Does a stack of four dielectric layers reflect at every angle up to 45°?

An infinite stack of period 1 has thicknesses d = 0.5, 0.3, 0.1 and 0.1 and permittivities ε = 8, 5, 8 and 20. Let ν be the period over the vacuum wavelength, and λ = (2πν)². Light that has angle θ in vacuum obeys −(p u′)′ = λ w u, with p = 1 and w = ε − sin²θ for TE waves, or p = 1/ε and w = 1 − sin²θ/ε for TM waves. The first gap runs from ν₁ to ν₂. Is any frequency in it for both polarizations and all θ ≤ 45°?

Bounds are rounded outwards (lower ones down, upper ones up). Percentages come from the printed numbers.

As θ grows w falls, so by min–max every edge rises, and only ν₂ at 0° and ν₁ at 45° matter. At 0° the two polarizations have the same bands, so start there with TE. The edges are the two lowest antiperiodic eigenvalues λⱼ = 1/xⱼ, and by Hadamard's theorem the period's transfer matrix has (2 + tr T)/4 = Π(1 − λxⱼ). A layer with r = d/p, m = wd and φ² = λrm multiplies (u, pu′) by [[cos φ, r sin φ/φ], [−λm sin φ/φ, cos φ]]. The running product T is a power series with exact rational coefficients, shown here cut short and rounded:

through layer | r | m | T₁₁ | T₁₂ | T₂₁ | T₂₂
1 | 0.5 | 4 | 1 − λ + 0.16667λ² | 0.5 − 0.16667λ | −4λ + 1.3333λ² | 1 − λ + 0.16667λ²
2 | 0.3 | 1.5 | 1 − 2.425λ + 0.89010λ² | 0.8 − 0.60167λ | −5.5λ + 3.8458λ² | 1 − 1.975λ + 0.70635λ²
3 | 0.1 | 0.8 | 1 − 3.015λ + 1.3793λ² | 0.9 − 0.8325λ | −6.3λ + 6.0165λ² | 1 − 2.655λ + 1.2755λ²
4 | 0.1 | 2 | 1 − 3.745λ + 2.3051λ² | 1 − 1.1913λ | −8.3λ + 12.743λ² | 1 − 4.555λ + 3.2677λ²

The full, unrounded product has
(2 + tr T)/4 ≈ 1 − 2.075 λ + 1.39318958 λ² − 0.369526206 λ³ + 0.0523313109 λ⁴ − 0.00460702008 λ⁵ + …

The xⱼ are the Green's operator's eigenvalues, all positive, and Newton's identities give its traces sₙ = Σ xⱼⁿ:
s₁ = Σr Σm/4 = 1×8.3/4 = 2.075
s₂ ≈ 2.075 s₁ − 1.39318958 × 2 ≈ 1.51924584
s₃ ≈ 2.075 s₂ − 1.39318958 s₁ + 0.369526206 × 3 ≈ 1.37014536
s₄ ≈ 2.075 s₃ − 1.39318958 s₂ + 0.369526206 s₁ − 0.0523313109 × 4 ≈ 1.28389578
s₅ ≈ 2.075 s₄ − 1.39318958 s₃ + 0.369526206 s₂ − 0.0523313109 s₁ + 0.00460702008 × 5 ≈ 1.23106029

Since x₁ ≤ s₁, ν₁ ≥ 0.110 (Lyapunov, Krein). The ratio sₙ/sₙ₋₁ bounds x₁ from below, being a weighted mean of the xⱼ. Likewise the roots of (s₃ − xs₂)(s₅ − xs₄) = (s₄ − xs₃)² are Ritz values, and bound x₁ and x₂ from below. From these s₂ to s₅, x² − 1.5174303x + 0.52342041 ≈ 0, so x₁ ≥ 0.98725 and x₂ ≥ 0.530. Each leaves less of s₅ for the other: x₁⁵ + x₂⁵ ≤ s₅, with x₂ ≤ x₁, gives x₁ ≤ 1.03528 and x₂ ≤ 0.783. The exact traces confirm all four. Without rounding, in terms of ν = 1/(2π√x), and ending at other traces, against a true gap of about 0.034401 (uncertified, from the roots of 2 + tr T):

last trace | ν₁ | ν₂ | share of the gap proved
1 | ≥ 0.110 | ≥ 0.156 | none
2 | [0.143, 0.187] | ≥ 0.170 | none
3 | [0.151, 0.168] | ≥ 0.171 | 8.72%
4 | [0.1542, 0.1639] | [0.173, 0.418] | 26.5%
5 | [0.1564, 0.1602] | [0.179, 0.219] | 54.6%
6 | [0.15771, 0.15824] | [0.1888, 0.1955] | 88.8%
7 | [0.157907, 0.157957] | [0.19179, 0.19272] | 98.3%
8 | [0.1579260, 0.1579304] | [0.19225, 0.19238] | 99.8%
9 | [0.1579276, 0.1579281] | [0.192319, 0.192336] | 99.97%

For TM at 45°:

through layer | r | m | T₁₁ | T₁₂ | T₂₁ | T₂₂
1 | 4 | 0.46875 | 1 − 0.9375λ + 0.14648λ² | 4 − 1.25λ | −0.46875λ + 0.14648λ² | 1 − 0.9375λ + 0.14648λ²
2 | 1.5 | 0.27 | 1 − 1.8431λ + 0.61035λ² | 5.5 − 3.5675λ | −0.73875λ + 0.51276λ² | 1 − 2.22λ + 0.75356λ²
3 | 0.8 | 0.09375 | 1 − 2.4716λ + 1.0973λ² | 6.3 − 5.5598λ | −0.8325λ + 0.71442λ² | 1 − 2.7731λ + 1.1779λ²
4 | 2 | 0.0975 | 1 − 4.2341λ + 2.8228λ² | 8.3 − 11.785λ | −0.93λ + 1.0397λ² | 1 − 3.4849λ + 2.0119λ²

The full, unrounded product has
(2 + tr T)/4 ≈ 1 − 1.92975 λ + 1.2086927 λ² − 0.29943284 λ³ + 0.039618695 λ⁴ − 0.0032589907 λ⁵ + …

s₁ = Σr Σm/4 = 8.3×0.93/4 = 1.92975
s₂ ≈ 1.92975 s₁ − 1.2086927 × 2 ≈ 1.3065497
s₃ ≈ 1.92975 s₂ − 1.2086927 s₁ + 0.29943284 × 3 ≈ 1.0871381
s₄ ≈ 1.92975 s₃ − 1.2086927 s₂ + 0.29943284 s₁ − 0.039618695 × 4 ≈ 0.93804341
s₅ ≈ 1.92975 s₄ − 1.2086927 s₃ + 0.29943284 s₂ − 0.039618695 s₁ + 0.0032589907 × 5 ≈ 0.82723805

From these s₂ to s₅, x² − 1.395915x + 0.4435417 ≈ 0, so x₁ ≥ 0.90677 and x₂ ≥ 0.489. Then x₁ ≤ 0.95618 and x₂ ≤ 0.735. The exact traces confirm all four. Without rounding, in terms of ν = 1/(2π√x), and ending at other traces, against a true gap of about 0.033736:

last trace | ν₁ | ν₂ | share of the gap proved
1 | ≥ 0.114 | ≥ 0.162 | none
2 | [0.148, 0.194] | ≥ 0.177 | none
3 | [0.156, 0.175] | ≥ 0.177 | 5.93%
4 | [0.160, 0.171] | [0.180, 0.444] | 26.7%
5 | [0.1627, 0.1672] | [0.185, 0.228] | 52.8%
6 | [0.16428, 0.16494] | [0.1945, 0.2017] | 87.6%
7 | [0.164529, 0.164592] | [0.19772, 0.19872] | 98.2%
8 | [0.1645532, 0.1645588] | [0.19821, 0.19835] | 99.7%
9 | [0.1645553, 0.1645559] | [0.198281, 0.198299] | 99.97%

So ν₁ at 45° lies in [0.1645553, 0.1645559] for TM, and nine traces likewise put it in [0.16196, 0.16197] for TE, against [0.192319, 0.192336] for ν₂ at 0°. Hence 0.1645559 < ν < 0.192319 is in the gap throughout, which is 81% of the gap proved at 0°.